Anticommutation bounds for the Kitaev model in a field on a square prism

With Pauli matrices X, Y, Z on 8 sites, H is the sum of
XᵢXⱼ on i–j = 1–2, 3–4, 5–6, 7–8
YᵢYⱼ on i–j = 1–4, 2–3, 5–8, 6–7
2ZᵢZⱼ on i–j = 1–5, 2–6, 3–7, 4–8
−Zᵢ on every site
Bound its lowest eigenvalue E₀.

Bounds, including those on the stars' eigenvalues, are rounded outwards (lower ones down, upper ones up). Percentages come from the printed bounds.

The 20 terms alone give E₀ ≥ −16×1 − 4×2 = −24. If strings P anticommute in pairs, (Σ cP)² = Σ c². Split H into such groups, and add up their minima:
  X₁X₂ + Y₂Y₃ + 2Z₂Z₆ ≥ −√6
  X₃X₄ + Y₁Y₄ + 2Z₄Z₈ ≥ −√6
  X₅X₆ + Y₅Y₈ + 2Z₁Z₅ ≥ −√6
  X₇X₈ + Y₆Y₇ + 2Z₃Z₇ ≥ −√6
  the 8 terms left, one by one, ≥ −8
So E₀ ≥ −4×√6 − 8×1 ≥ −17.798.

Halving some terms between two groups does better:
  0.5X₁X₂ + 0.5Y₂Y₃ + 2Z₂Z₆ ≥ −√4.5
  0.5X₁X₂ + 0.5Y₂Y₃ − Z₂ ≥ −√1.5
  0.5X₃X₄ + 0.5Y₁Y₄ + 2Z₄Z₈ ≥ −√4.5
  0.5X₃X₄ + 0.5Y₁Y₄ − Z₄ ≥ −√1.5
  0.5X₅X₆ + 0.5Y₅Y₈ + 2Z₁Z₅ ≥ −√4.5
  0.5X₅X₆ + 0.5Y₆Y₇ − Z₆ ≥ −√1.5
  0.5X₇X₈ + 0.5Y₅Y₈ − Z₈ ≥ −√1.5
  0.5X₇X₈ + 0.5Y₆Y₇ + 2Z₃Z₇ ≥ −√4.5
  the 4 terms left, one by one, ≥ −4
So E₀ ≥ −4×√4.5 − 4×√1.5 − 4×1 ≥ −17.385.

Or split H into stars, each with the field on a site and half of each of its bonds. Their lowest eigenvalues are at least −2.122 for {1…8}, so E₀ ≥ −16.976.

From above, take a stabilizer state with Z₂ = Z₃ = Z₄ = Z₅ = +1 and Z₁Z₅ = Z₂Z₆ = Z₃Z₇ = Z₄Z₈ = −1. Then Z₁ = Z₁Z₅·Z₅ = −1 (frustrated), Z₆ = Z₂Z₆·Z₂ = −1 (frustrated), Z₇ = Z₃Z₇·Z₃ = −1 (frustrated) and Z₈ = Z₄Z₈·Z₄ = −1 (frustrated). The other 8 terms average 0, as each anticommutes with one of these (X₁X₂ with Z₂, X₃X₄ with Z₃, X₅X₆ with Z₅, X₇X₈ with Z₃Z₇, Y₁Y₄ with Z₄, Y₂Y₃ with Z₂, Y₅Y₈ with Z₅, Y₆Y₇ with Z₂Z₆). So E₀ ≤ −4×2 − 4×1 + 4×1 = −8.

Diagonalization certifies −10.04391 ≤ E₀ ≤ −10.04390. Relative to that upper bound, the groups are 73% off, the stars 69% and the stabilizer state 20%. A moment bound minimizes ⟨H⟩ requiring only ⟨O†O⟩ ≥ 0, for O in the span of 1 and:
  the 24 single Paulis (14 moments after symmetry): E₀ ≥ −16.235, 62% off
  the 20 terms, knowing only which anticommute (Lovász): E₀ ≥ −16.971, 69% off
  the terms, with their true products (31 moments): E₀ ≥ −10.572, 5.3% off
  + all strings on a site or bond (115 moments): E₀ ≥ −10.118, 0.74% off
  + products of touching terms (162 moments, 0.1 s): E₀ ≥ −10.087, 0.43% off
  + products of any two terms (384 moments, 2 s): E₀ ≥ −10.04391, <0.001% off

Uncertified means of each type of term:
term | Lovász | last relaxation | a ground state
XX | −0.236 | −0.447 | −0.447
YY | −0.236 | −0.447 | −0.447
ZZ | −0.943 | −0.723 | −0.723
Z | 0.943 | 0.085 | 0.085